Local energies for atoms coupled to cavities on a triangle with three tails

The bonds ⟨ij⟩ are 1–2, 1–3, 1–4, 2–3, 2–5, 3–6. N bosonic excitations hop by −Σ t(bᵢ†bⱼ + bⱼ†bᵢ). On sites 4, 5 and 6 a two-level atom holds at most one, at energy δ, and elsewhere a cavity holds any number, at energy 0. Enclose the lowest eigenvalue E₀ for
  (a) N = 2; t = 1; δ = −2
  (b) N = 2; t = 3; δ = 4
  (c) N = 2; t = 1; δ = −6

Bounds are rounded outwards (lower ones down, upper ones up). Percentages come from the rounded numbers as printed.

(a) Use the symmetric wavefunction ψ of the N positions, labelled by the sites' occupations. A hop from a site with n bosons then carries a factor n. No off-diagonal element is positive, so by Perron–Frobenius some ground state is nonnegative and has every symmetry. Up to the site permutations (1 2 3)(4 5 6) and (1 2)(4 5), the amplitudes (with their weights) are ψ₁ on 200000 (3), ψ₂ on 110000 (6), ψ₃ on 100100 (6), ψ₄ on 100010 (12), ψ₅ on 000110 (6). The weight w counts the configurations that share an amplitude, times N!/Π nᵢ!. H is symmetric for the squared norm Σ wψ², and ⟨H⟩ = Σ wψ(Hψ)/Σ wψ². On the amplitudes, H acts as
  (Hψ)₁ = −4ψ₂ − 2ψ₃
  (Hψ)₂ = −2ψ₁ − 2ψ₂ − 2ψ₄
  (Hψ)₃ = −ψ₁ − 2ψ₃ − 2ψ₄
  (Hψ)₄ = −ψ₂ − ψ₃ − 3ψ₄ − ψ₅
  (Hψ)₅ = −2ψ₄ − 4ψ₅
The row sums are −6, −6, −5, −6, −6, so E₀ ≥ −6 (Gershgorin).

For any positive ψ, the lowest level is a weighted average of the entry-by-entry ratios Hψ/ψ, as the overlap of ψ with that nonnegative ground state shows. So the least ratio is a lower bound (Barta), while ⟨H⟩ is an upper bound. ψ = (16, 17, 13, 17, 19) gives Hψ = (−94, −100, −76, −100, −110), with ratios of about −5.875, −5.88, −5.85, −5.88, −5.79. The least gives E₀ ≥ −100/17 ≥ −5.8824, and ⟨H⟩ = (−4512 − 10200 − 5928 − 20400 − 12540)/(768 + 1734 + 1014 + 3468 + 2166) = −1786/305 ≤ −5.8557.

ψ = (66, 70, 53, 69, 74) gives Hψ = (−386, −410, −310, −404, −434), with ratios of about −5.85, −5.86, −5.85, −5.86, −5.86. The least gives E₀ ≥ −217/37 ≥ −5.8649, and ⟨H⟩ = (−76428 − 172200 − 98580 − 334512 − 192696)/(13068 + 29400 + 16854 + 57132 + 32856) ≤ −5.8563.

Hence −5.8649 ≤ E₀ ≤ −5.8563, a gap of 0.46% of the trial energy's depth below the best unsymmetrized configuration (at −4). Numerically (uncertified) E₀ ≈ −5.85639, so the lower bound has 99% of the slack.

(b) Now
  (Hψ)₁ = −12ψ₂ − 6ψ₃
  (Hψ)₂ = −6ψ₁ − 6ψ₂ − 6ψ₄
  (Hψ)₃ = −3ψ₁ + 4ψ₃ − 6ψ₄
  (Hψ)₄ = −3ψ₂ − 3ψ₃ + ψ₄ − 3ψ₅
  (Hψ)₅ = −6ψ₄ + 8ψ₅
The row sums are −18, −18, −5, −8, 2, so E₀ ≥ −18.

ψ = (3, 3, 1, 1, 1) gives Hψ = (−42, −42, −11, −14, 2), with ratios −14, −14, −11, −14, 2. The least gives E₀ ≥ −14, and ⟨H⟩ = (−378 − 756 − 66 − 168 + 12)/(27 + 54 + 6 + 12 + 6) = −452/35 ≤ −12.9142.

ψ = (17, 17, 5, 5, 2) gives Hψ = (−234, −234, −61, −67, −14), with ratios of about −13.76, −13.76, −12.2, −13.4, −7. The least gives E₀ ≥ −234/17 ≥ −13.7648, and ⟨H⟩ = (−11934 − 23868 − 1830 − 4020 − 168)/(867 + 1734 + 150 + 300 + 24) = −68/5 = −13.6.

ψ = (87, 87, 23, 24, 7) gives Hψ = (−1182, −1188, −313, −327, −88), with ratios of about −13.59, −13.66, −13.61, −13.625, −12.57. The least gives E₀ ≥ −396/29 ≥ −13.6552, and ⟨H⟩ = (−308502 − 620136 − 43194 − 94176 − 3696)/(22707 + 45414 + 3174 + 6912 + 294) ≤ −13.6266.

Hence −13.6552 ≤ E₀ ≤ −13.6266, a gap of 0.21% of the trial energy's depth below the best unsymmetrized configuration (at 0). Numerically E₀ ≈ −13.6269, so the lower bound has 99% of the slack.

(c) Now
  (Hψ)₁ = −4ψ₂ − 2ψ₃
  (Hψ)₂ = −2ψ₁ − 2ψ₂ − 2ψ₄
  (Hψ)₃ = −ψ₁ − 6ψ₃ − 2ψ₄
  (Hψ)₄ = −ψ₂ − ψ₃ − 7ψ₄ − ψ₅
  (Hψ)₅ = −2ψ₄ − 12ψ₅
The row sums are −6, −6, −9, −10, −14, so E₀ ≥ −14.

ψ = (1, 1, 1, 1, 3) gives Hψ = (−6, −6, −9, −12, −38), with ratios of about −6, −6, −9, −12, −12.67. The least gives E₀ ≥ −38/3 ≥ −12.6667, and ⟨H⟩ = (−18 − 36 − 54 − 144 − 684)/(3 + 6 + 6 + 12 + 54) = −104/9 ≤ −11.5555.

ψ = (1, 1, 2, 4, 18) gives Hψ = (−8, −12, −21, −49, −224), with ratios of about −8, −12, −10.5, −12.25, −12.44. The least gives E₀ ≥ −112/9 ≥ −12.4445, and ⟨H⟩ = (−24 − 72 − 252 − 2352 − 24192)/(3 + 6 + 24 + 192 + 1944) = −2988/241 ≤ −12.3983.

ψ = (3, 4, 6, 17, 82) gives Hψ = (−28, −48, −73, −211, −1018), with ratios of about −9.33, −12, −12.17, −12.41, −12.41. The least gives E₀ ≥ −509/41 ≥ −12.4147, and ⟨H⟩ = (−252 − 1152 − 2628 − 43044 − 500856)/(27 + 96 + 216 + 3468 + 40344) ≤ −12.4104.

Hence −12.4147 ≤ E₀ ≤ −12.4104, a gap of 1.0% of the trial energy's depth below the best unsymmetrized configuration (at −12). Numerically E₀ ≈ −12.41116, so the lower bound has 82% of the slack.